Temple's inequality for a linear rotor in an axial field

(a) A linear rotor has H = L² + V with V = 2 cos θ + (1/2) cos²θ, in units of its rotational constant. E₀ is its lowest energy. Enclose E₀ from the mean and variance of H in simple states, with a proved bound on the next level.
(b) As in (a), with V = 2 cos θ + 4 cos²θ.

Bounds are rounded outwards (lower ones down, upper ones up), and energy variances are rounded up. Gaps and percentages come from the rounded numbers as printed.

(a) The ground state has no node, so work among functions of θ alone. Here ∇²ψ = ψ″ + ψ′ cot θ, with weight sin θ. With c = cos θ ∈ [−1, 1], V = c²/2 + 2c.

Let E₁ be the next level in this sector. Without V, level n is n(n + 1). Since
  V + 3/2 = c²/2 + 2c + 3/2 = (c + 1)(c/2 + 3/2) ≥ 0
min–max gives E₁ ≥ 2 − 3/2 = 1/2.

If E₁ ≥ ρ, then (H − E₀)(H − ρ) ≥ 0, so a state of mean energy η < ρ and variance σ² gives Temple's bounds η − σ²/(ρ − η) ≤ E₀ ≤ η. Take ρ = 1/2.

For ψ = 1 − 2c/3, Hψ = −c³/3 − 5c²/6 + 2c/3. Averaging over the normalized measure, ⟨cⁿ⁺²⟩/⟨cⁿ⟩ = (n + 1)/(n + 3) and odd moments vanish, so ⟨c²⟩ = 1/3, ⟨c⁴⟩ = 1/5 and ⟨c⁶⟩ = 1/7. Then
  ‖ψ‖² = ⟨4c²/9 − 4c/3 + 1⟩ = 4/27 + 1 = 31/27
  (ψ, Hψ) = ⟨2c⁴/9 + 2c³/9 − 23c²/18 + 2c/3⟩ = 2/45 − 23/54 = −103/270
  ‖Hψ‖² = ⟨c⁶/9 + 5c⁵/9 + c⁴/4 − 10c³/9 + 4c²/9⟩ = 1/63 + 1/20 + 4/27 = 809/3780
so η = (−103/270)/(31/27) = −103/310 and σ² = (809/3780)/(31/27) − (103/310)² < 0.0761. Thus E₀ ≥ −103/310 − 0.0761/(1/2 + 103/310) > −0.423697.

For ψ = 1 − 5c/6 + c²/6, Hψ = c⁴/12 − c³/12 − c²/6 + c/3 − 1/3. With ⟨c⁸⟩ = 1/9 as well,
  ‖ψ‖² = ⟨c⁴/36 − 5c³/18 + 37c²/36 − 5c/3 + 1⟩ = 1/180 + 37/108 + 1 = 182/135
  (ψ, Hψ) = ⟨c⁶/72 − c⁵/12 + c⁴/8 + c³/9 − c²/2 + 11c/18 − 1/3⟩ = 1/504 + 1/40 − 1/6 − 1/3 = −149/315
  ‖Hψ‖² = ⟨c⁸/144 − c⁷/72 − c⁶/48 + c⁵/12 − c⁴/12 − c³/18 + 2c²/9 − 2c/9 + 1/9⟩ = 1/1296 − 1/336 − 1/60 + 2/27 + 1/9 = 943/5670
so η = (−149/315)/(182/135) = −447/1274 and σ² = (943/5670)/(182/135) − (447/1274)² < 0.00026. Thus E₀ ≥ −447/1274 − 0.00026/(1/2 + 447/1274) > −0.351169.

So −0.351169 ≤ E₀ ≤ −0.350863, a gap of 0.027% of the zero-point energy (1.15). Numerically (uncertified) E₀ ≈ −0.3508897. On the same scale the lower bounds −0.423697 and −0.351169 miss it by 6.3% and 0.024%, and the upper bounds −0.332258 and −0.350863 by 1.6% and 0.0023%. With the numerical E₁ ≈ 2.533 for ρ, the last state would give about −0.3509536 (uncertified).

(b) With c = cos θ ∈ [−1, 1], V = 4c² + 2c.

Without V, level n is n(n + 1). Since
  V + 1/4 = 4c² + 2c + 1/4 = 4(c + 1/4)² ≥ 0
min–max gives E₁ ≥ 2 − 1/4 = 7/4.

Take ρ = 7/4.

For ψ = 1 − c/2, (H − 1)ψ = −2c³ + 3c² + 3c/2 − 1. Averaging over the normalized measure, ⟨cⁿ⁺²⟩/⟨cⁿ⟩ = (n + 1)/(n + 3) and odd moments vanish, so ⟨c²⟩ = 1/3, ⟨c⁴⟩ = 1/5 and ⟨c⁶⟩ = 1/7. Then
  ‖ψ‖² = ⟨c²/4 − c + 1⟩ = 1/12 + 1 = 13/12
  (ψ, (H − 1)ψ) = ⟨c⁴ − 7c³/2 + 9c²/4 + 2c − 1⟩ = 1/5 + 3/4 − 1 = −1/20
  ‖(H − 1)ψ‖² = ⟨4c⁶ − 12c⁵ + 3c⁴ + 13c³ − 15c²/4 − 3c + 1⟩ = 4/7 + 3/5 − 5/4 + 1 = 129/140
so η = 1 + (−1/20)/(13/12) = 62/65 and σ² = (129/140)/(13/12) − (3/65)² < 0.849. Thus E₀ ≥ 62/65 − 0.849/(7/4 − 62/65) = −5047/44850 > −0.113.

For ψ = 1 − c/3 − c²/3, (H − 1)ψ = −4c⁴/3 − 2c³ + 5c²/3 + 5c/3 − 1/3. With ⟨c⁸⟩ = 1/9 as well,
  ‖ψ‖² = ⟨c⁴/9 + 2c³/9 − 5c²/9 − 2c/3 + 1⟩ = 1/45 − 5/27 + 1 = 113/135
  (ψ, (H − 1)ψ) = ⟨4c⁶/9 + 10c⁵/9 − 11c⁴/9 − 28c³/9 + 11c²/9 + 16c/9 − 1/3⟩ = 4/63 − 11/45 + 11/27 − 1/3 = −101/945
  ‖(H − 1)ψ‖² = ⟨16c⁸/9 + 16c⁷/3 − 4c⁶/9 − 100c⁵/9 − 3c⁴ + 62c³/9 + 5c²/3 − 10c/9 + 1/9⟩ = 16/81 − 4/63 − 3/5 + 5/9 + 1/9 = 569/2835
so η = 1 + (−101/945)/(113/135) = 690/791 and σ² = (569/2835)/(113/135) − (101/791)² < 0.224. Thus E₀ ≥ 690/791 − 0.224/(7/4 − 690/791) > 0.617.

So 0.617 ≤ E₀ ≤ 0.873, a gap of 23% of the zero-point energy (1.09). Numerically (uncertified) E₀ ≈ 0.8385. On the same scale the lower bounds −0.113 and 0.617 miss it by 87% and 20%, and the upper bounds 0.954 and 0.873 by 11% and 3.2%. With the numerical E₁ ≈ 4.270 for ρ, the last state would give about 0.8064 (uncertified).